Bounds on ground-state correlations in the Hubbard model with correlated hopping on the square bilayer at n = 3/2

Spin-½ electrons move on an infinite two-dimensional lattice with sites A and B in each cell. Each cell's bonds, with the far end's cell offset in brackets, are of two types:
  α: A–A(1,0), B–B(1,0), A–A(0,1), B–B(0,1)
  β (between the layers): A–B
Each site has five bonds.

  H = Σ_bonds [−t T_ij + κ(X_ij + X_ji)] + Σ_sites U d_i,

with T_ij = Σ_σ (c†_iσ c_jσ + h.c.), n_i = n_i↑ + n_i↓, d_i = n_i↑ n_i↓ and X_ij = Σ_σ (c†_iσ c_jσ + h.c.) n_i,−σ. Here t = 1, κ = 0.6 and U = 5. There are n = 3/2 electrons per site, or 3 per cell, and e is the ground-state energy per site. What can be proved about ⟨d(A00)⟩ and ⟨S(A00)·S(A01)⟩, with S_i the spin at i, and about other local means, in any ground state averaged over the translations and point symmetries of H? Sites are named by position, so B10 is site B of cell (1,0).

Bounds and proved ranges are rounded outwards (lower ends down, upper ends up), and a tiny safety margin can shift even round values. Percentages and ratios come from the printed numbers.

Averaging also over spin rotations changes none of the means bounded here. The state's expectation values (moments) have the given density, and obey four more kinds of constraint. Minimizing and maximizing a mean over all symmetric moments that do so is a semidefinite program, whose dual certifies the range.

Positivity: ⟨O†O⟩ ≥ 0 for every O on one bond, and for all linear combinations of the following. Operators are taken from windows: those of radius 0 to 3, counted in bonds, around the site A00 hold 1, 6, 18 and 38 sites. The largest supplies c_i; b_i. That of radius 1 supplies S_i; {n_i, n_i²}; c_i c_i; c†_i c_j; c_i c_j; ñ_i c_j; S_i c_j; c†_i c_j c_j; S_i S_j; S_i c_l. Here a pair i, j is a bond; l is two bonds from i; ñ_i = n_i − 1; b_iσ = (2n_i,−σ − 1)c_iσ. Adjoints and all spin components are included. Positivity is also imposed for all O on the sites A00 B00 A01 B01. These involve 820 moments and give e ≥ 2.164.

Energy: a ground state lies below every trial state. Uncorrelated sites, filled at random so as to minimize just the on-site terms, have energy 2.5. A Hartree–Fock state (local spins up to 0.25, a net spin of 0.25 per site) gives e ≤ 2.317. Separate strips holding 4/5 of the bonds, in matrix-product states of bond dimension 120, give e ≤ 2.288. So the moments' energy is held below 2.288.

Stationarity: ⟨[H, O]⟩ = 0 for every number-conserving O. A search among O of low degree gave two independent equations with no new moments.

Stability: the state is a ground state of H − μN for some chemical potential μ, so ⟨O†[H − μN, O]⟩ ≥ 0. This is imposed for linear combinations of one-site operators from the window of radius 1. Since μ is unknown, they have to conserve N. For Hermitian O it is the sum rule ⟨[O, [H, O]]⟩ ≥ 0, and with Y_ij = Σ_σ (c†_iσ c_jσ + h.c.)(n_i,−σ − n_j,−σ)²:
  O = d(A00) gives −0.2⟨X(A00,B00)⟩ + 0.3⟨Y(A00,B00)⟩ − 0.8⟨X(A00,A01)⟩ + 1.2⟨Y(A00,A01)⟩ ≥ 0;
  O = n(A00) gives ⟨T(A00,B00)⟩ − 1.2⟨X(A00,B00)⟩ + 4⟨T(A00,A01)⟩ − 4.8⟨X(A00,A01)⟩ ≥ 0.

The table has the proved ranges as constraints are added, and then as some are weakened again.
constraints | ⟨d(A00)⟩ | ⟨S(A00)·S(A01)⟩ | seconds
single bonds and energy | 0.499 to 0.653 | −0.373 to 0.091 | <0.1
positivity and energy | 0.499 to 0.575 | −0.153 to 0.072 | 7
+ stationarity | 0.499 to 0.566 | −0.150 to 0.071 | 8
+ stability | 0.499 to 0.566 | −0.150 to 0.071 | 8
all four, with the mean-field ceiling 2.317 | 0.499 to 0.573 | −0.158 to 0.081 | 9
no energy ceiling | 0.499 to 0.751 | −0.182 to 0.126 | 8
no energy ceiling and no stability | 0.499 to 0.751 | −0.182 to 0.126 | 8
For ⟨d(A00)⟩, stationarity narrows the range by 12%. With no ceiling it is 3.8 times as wide. For ⟨S(A00)·S(A01)⟩, stationarity narrows the range by 1.8%. With no ceiling it is 1.4 times as wide.

With all constraints, and P_ij = c†_i↑ c†_i↓ c_j↓ c_j↑ + h.c., the proved ranges are these, beside uncertified values.
mean | bonds apart | proved range | best trial state | mean field
⟨d(A00)⟩ | 0 | 0.499 to 0.566 | 0.507 | 0.500
⟨T(A00,A01)⟩ | 1 | −0.511 to 0.230 | −0.222 | −0.364
⟨T(A00,B00)⟩ | 1 | −0.890 to 0.729 | −0.340 | −0.383
⟨T(A00,A20)⟩ | 2 | −0.623 to 0.571 | −0.007 | 0.000
⟨T(B00,A01)⟩ | 2 | −0.502 to 0.364 | −0.101 | 0.000
⟨S(A00)·S(A01)⟩ | 1 | −0.150 to 0.071 | −0.035 | 0.054
⟨S(A00)·S(B00)⟩ | 1 | −0.304 to 0.103 | −0.085 | 0.053
⟨S(B00)·S(A01)⟩ | 2 | −0.166 to 0.107 | −0.022 | 0.063
⟨S(A01)·S(A10)⟩ | 2 | −0.221 to 0.113 | −0.010 | 0.063
⟨S(A00)·S(A20)⟩ | 2 | −0.332 to 0.116 | 0.005 | 0.063
⟨n(A00) n(B00)⟩ | 1 | 2.005 to 2.506 | 2.195 | 2.213
⟨n(A00) n(A01)⟩ | 1 | 2.042 to 2.455 | 2.221 | 2.217
⟨n(A00) n(A20)⟩ | 2 | 1.933 to 2.574 | 2.249 | 2.250
⟨n(A01) n(A10)⟩ | 2 | 1.938 to 2.562 | 2.246 | 2.250
⟨P(A00,A01)⟩ | 1 | −0.041 to 0.080 | 0.004 | 0.000
⟨P(A00,B00)⟩ | 1 | −0.093 to 0.104 | 0.008 | 0.000

The sign of the spin correlation is left open for ⟨S(A00)·S(A01)⟩, ⟨S(A00)·S(B00)⟩, ⟨S(B00)·S(A01)⟩, ⟨S(A01)·S(A10)⟩ and ⟨S(A00)·S(A20)⟩. The ranges exclude none of the mean-field values. The energy itself is known to 58% of the 0.212 gained over the uncorrelated sites: 2.164 ≤ e ≤ 2.288.